A particle in a polyiamond of 16 triangles

▲A ▼B ▲C ▼D ▲E ··
▼F ▲G ▼H ▲I ▼J ▲K
·· ▼L ▲M ▼N ▲O ▼P

These equilateral triangles of side 1 are joined along their common edges. Bound the lowest eigenvalue λ₁ of the continuum −∇² with hard walls. Which corners limit the accuracy?

Bounds are rounded outwards (lower ones down, upper ones up), and the tabulated levels μ are rounded down. Gaps come from the printed bounds.

The area is 4√3, so Faber–Krahn gives λ₁ ≥ 2.622. Along the three lattice directions, chord lengths ℓ are at most (3, 3, 3) in C, D, E, G, H, I, J, L, M and N; (3, 3, 2) in A, B, F, K, O and P. Each chord costs at least π²/ℓ², |∇ψ|² is 2/3 of the three squared derivatives' sum, and no triangle has a smaller Σ1/ℓ² than the first, so λ₁ ≥ (2π²/3)(1/9 + 1/9 + 1/9) ≥ 2.193.

Crouzeix–Raviart functions are linear on each triangle and match only at edge midpoints. Their lowest level μ obeys μu = 16u − 4s, where s sums u over the other edges of an edge's two triangles. By Collatz–Wielandt, the largest s/u for any positive u on the 19 inner edges bounds μ from below:

edge | u | s | s/u ≤
AB | 16 | 16 + 37 = 53 | 3.313
AF | 16 | 16 + 37 = 53 | 3.313
BC | 37 | 16 + 39 + 68 = 123 | 3.325
CD | 39 | 37 + 68 + 24 = 129 | 3.308
CH | 68 | 37 + 39 + 68 + 82 = 226 | 3.324
DE | 24 | 39 + 39 = 78 | 3.250
EJ | 39 | 24 + 68 + 37 = 129 | 3.308
FG | 37 | 16 + 68 + 39 = 123 | 3.325
GH | 68 | 68 + 37 + 39 + 82 = 226 | 3.324
GL | 39 | 37 + 68 + 24 = 129 | 3.308
HI | 82 | 68 + 68 + 68 + 68 = 272 | 3.318
IJ | 68 | 39 + 82 + 68 + 37 = 226 | 3.324
IN | 68 | 82 + 68 + 39 + 37 = 226 | 3.324
JK | 37 | 39 + 68 + 16 = 123 | 3.325
KP | 16 | 37 + 16 = 53 | 3.313
LM | 24 | 39 + 39 = 78 | 3.250
MN | 39 | 68 + 24 + 37 = 129 | 3.308
NO | 37 | 68 + 39 + 16 = 123 | 3.325
OP | 16 | 16 + 37 = 53 | 3.313

So μ ≥ 16 − 4×123/37 = 100/37, from BC, FG, JK and NO. Liu's bound 1/λ₁ ≤ 1/μ + (0.1893h)² allows for what such functions miss on triangles of side h. With h = 1 it gives λ₁ ≥ 2.464. From above, take a continuous piecewise linear ψ with these values on the lattice with h = 1/2, where dots lie on the wall:

     ·   ·   ·   ·   ·
   ·   5   9  10   7   ·
 ·   5  12  17  16  10   ·
   ·   9  17  20  17   9   ·
     ·  10  16  17  12   5   ·
       ·   7  10   9   5   ·
         ·   ·   ·   ·   ·

With Σψ² = 3278 and Σψψ′ = 8180 over neighbouring pairs, λ₁ ≤ 32(9834 − 8180)/(9834 + 8180) ≤ 2.939. On finer meshes, the same two methods give:

h | edges | μ | lower | upper | gap/upper | time
1/2 | 86 | 2.7859 | 2.718 | 2.933 | 7.3% | 6 ms
1/4 | 364 | 2.8086 | 2.791 | 2.848 | 2.0% | 10 ms
1/8 | 1496 | 2.815 | 2.810 | 2.826 | 0.57% | 30 ms
1/16 | 6064 | 2.81712 | 2.8160 | 2.8197 | 0.13% | 0.2 s (also bounding λ₂ to λ₅)

The finest mesh also proves λ₂ ≥ ρ = 6.19. For a normalized trial state u of energy Λ < ρ and a field σ with div σ = −Λu, let η² = ∫|σ − ∇u|². Lehmann–Goerisch gives 1/λ₁ ≤ 1/Λ + ρη²/(Λ²(ρ − Λ)).

degree | triangles | η² | lower | upper Λ | gap/upper | time
2 | 64 | 0.0029 | 2.8152 | 2.8206 | 0.19% | 8 ms
4 | 64 | 3.54×10⁻⁵ | 2.817721 | 2.8177867 | 0.0023% | 10 ms
2 | 88, graded | 0.00151 | 2.8164 | 2.81926 | 0.10% | 10 ms
4 | 112, graded | 8.9×10⁻⁷ | 2.8177584 | 2.8177601 | 6.0×10⁻⁵% | 20 ms

At a corner of angle θ, ψ grows as r to the power 180°/θ. With degree 4 and no grading, the small triangles that touch singular corners hold these shares of η²:

corner shared by | angle | exponent | share
LM | 120° | 3/2 | 23.8%
DE | 120° | 3/2 | 23.8%
OP | 120° | 3/2 | 13.1%
KP | 120° | 3/2 | 13.1%
AF | 120° | 3/2 | 13.1%
AB | 120° | 3/2 | 13.1%

The rest of the mesh holds 0.2% (rounding makes the sum 100.2%).